Certifying the spin gap of 2,7-naphthoquinodimethane in the Pariser–Parr–Pople model

The molecule is C₁₂H₁₀, with the SMILES [CH2]c1ccc2ccc([CH2])cc2c1. Its 12 carbons, numbered in that order, have one π orbital each, and the 13 bonds are 1–2–…–9, 10–11–12, 2–12, 5–11 and 8–10. The Hamiltonian is H = −t Σ hᵢⱼ + U Σ nᵢ↑nᵢ↓ + Σ Vᵢⱼ(nᵢ − 1)(nⱼ − 1), where hᵢⱼ = Σσ (c†ᵢσ cⱼσ + h.c.) hops along a bond. Here t = 2.4 eV and U = 8 eV. The geometry is idealized as flat, with bonds of 1.4 Å, regular rings and radial bonds from the rings. The last sum has each pair of atoms once. At r Å apart, Vᵢⱼ is the screened form U/(2√(1 + 0.6117r²)) rounded to 0.01 eV, which at the shortest distances gives 2.70 eV at 1.40 Å, 1.87 eV at 2.42 Å and 1.66 eV at 2.80 Å.

For 12 π electrons in this finite lattice model, E(S) is the lowest energy with total spin S. Which spin lies lowest, and by how much?

Bounds are rounded outwards (lower ones down, upper ones up). Gaps and ratios come from the rounded numbers.

The Hückel levels are ±5.660, ±4.435, ±3.394, ±2.878, ±1.837 and 0 (twice) eV, so 12 free electrons leave an open shell, with two in the two orbitals at 0 eV. That level is spanned by |1⟩ − |3⟩ + |5⟩ − |7⟩ + 2|9⟩ − |10⟩ and 2|1⟩ − |3⟩ + |5⟩ − |7⟩ + |9⟩ − |12⟩. Atoms 1, 3, 5, 7, 9, 10 and 12 form one sublattice, against five in the other, so Ovchinnikov's rule suggests S = 1. The table has the first four of the seven possible spins.

S | multiplets | free electrons | E(S) ≤ (Lanczos vector)
0 | 226,512 | −36.41 | −23.318
1 | 382,239 | −36.41 | −23.543
2 | 196,625 | −32.73 | −21.084
3 | 44,044 | −26.98 | −17.338

The trial states suggest Δ = E(0) − E(1) ≈ 0.225 eV, but a positive lower bound on Δ needs a lower bound on E(0) above −23.543 eV. We minimize ⟨H⟩ over moments for which ⟨A†B⟩ is a positive semidefinite matrix, and verify the dual solution in interval arithmetic. The sector enters as ⟨A†Z⟩ = 0 for Z = Σnᵢ − 12 and the total Sᶻ − S and S⁺, which annihilate a multiplet's top state. Moments are averaged over particle–hole conjugation and the symmetry (1↔9, 2↔8, 3↔7, 4↔6, 10↔12). Rung 0 draws A and B from 1, cᵢσ, nᵢ, nᵢ↑nᵢ↓, cᵢ↑cᵢ↓ and the spins Sᵢ, and each later rung adds a family, all together with adjoints, spin-rotated images and i ↔ j.

rung | added | moments | seconds | E(0) ≥ | E(1) ≥ | Δ ≥ | Δ ≤
0 | – | 169 and 297 | 0.3 | −36.408 | −36.408 | −12.865 | 13.090
1 | nᵢ↓cᵢ↑ on the 12 atoms | 218 and 400 | 0.7 | −26.699 | −26.066 | −3.156 | 2.748
2 | c†ᵢσ cⱼσ′ and cᵢσ cⱼσ′ on the 13 bonds | 505 and 1053 | 3.9 | −25.712 | −25.034 | −2.169 | 1.716
3 | Sᶻᵢcⱼ↑ + S⁻ᵢcⱼ↓ on the 13 bonds | 695 and 1439 | 6.6 | −24.543 | −24.373 | −1.000 | 1.055
4 | nᵢcⱼ↑ on the 13 bonds | 1005 and 2073 | 16 | −24.391 | −24.204 | −0.848 | 0.886
5 | c†ⱼ↓cᵢ↑cᵢ↓ on the 13 bonds | 1435 and 2947 | 34 | −24.325 | −24.116 | −0.782 | 0.798

No rung proves Δ > 0: the last leaves 1.007 eV between the bounds on E(0), which is 4.5 times the expected gap. The differences of each rung's two lower bounds, −0.633, −0.678, −0.170, −0.187 and −0.209 eV from rung 1 on, are only estimates, and rungs 1, 2, 3, 4 and 5 have the sign opposite to the trial states'.

Fixing Sᶻ = 0 alone could never prove this order, since the triplet has such a component too. At rung 4 the bound with no condition on the spin is −24.437 eV, against −24.391 eV for S = 0.

Some uncertified moments at rung 5, beside the symmetry-averaged trial states', are:

moment | S = 0, optimum | S = 0, trial | S = 1, optimum | S = 1, trial
⟨Sᶻ₁⟩ | 0.000 | 0.000 | 0.317 | 0.341
⟨Sᶻ₂⟩ | 0.000 | 0.000 | −0.050 | −0.075
⟨Sᶻ₃⟩ | 0.000 | 0.000 | 0.084 | 0.099
⟨Sᶻ₄⟩ | 0.000 | 0.000 | −0.026 | −0.061
⟨Sᶻ₅⟩ | 0.000 | 0.000 | 0.070 | 0.094
⟨Sᶻ₁₀⟩ | 0.000 | 0.000 | 0.158 | 0.180
⟨Sᶻ₁₁⟩ | 0.000 | 0.000 | −0.035 | −0.061
⟨h₁₂⟩ | 1.104 | 0.931 | 1.068 | 1.085
⟨h₂₃⟩ | 0.963 | 0.972 | 0.973 | 0.934
⟨h₂,₁₂⟩ | 1.069 | 1.194 | 1.074 | 1.091
⟨h₃₄⟩ | 1.339 | 1.399 | 1.334 | 1.388
⟨h₄₅⟩ | 1.041 | 0.988 | 1.029 | 0.999
⟨h₅,₁₁⟩ | 0.947 | 1.067 | 0.946 | 0.983
⟨h₁₀,₁₁⟩ | 1.072 | 1.002 | 1.070 | 1.051
electrons per orbital at −2.878 | 1.910 | 1.899 | 1.902 | 1.909
electrons per orbital at −1.837 | 1.839 | 1.846 | 1.801 | 1.849
electrons per orbital at 0.000 | 1.000 | 1.000 | 1.000 | 1.000
electrons per orbital at 1.837 | 0.161 | 0.154 | 0.199 | 0.151

For the plain Hubbard model on the same graph, in units of t, the first rungs give these lower bounds on Δ.

model | E(1) ≤ | E(0) ≤ | difference | rung 1 | rung 2 | rung 3 | rung 4
Hubbard, U = 1t | −12.565 | −12.515 | 0.050 | −0.341 | −0.340 | −0.128 | −0.120
Hubbard, U = 2t | −10.365 | −10.286 | 0.079 | −0.713 | −0.707 | −0.266 | −0.251
Hubbard, U = 4t | −7.141 | −7.026 | 0.115 | −1.290 | −1.254 | −0.483 | −0.454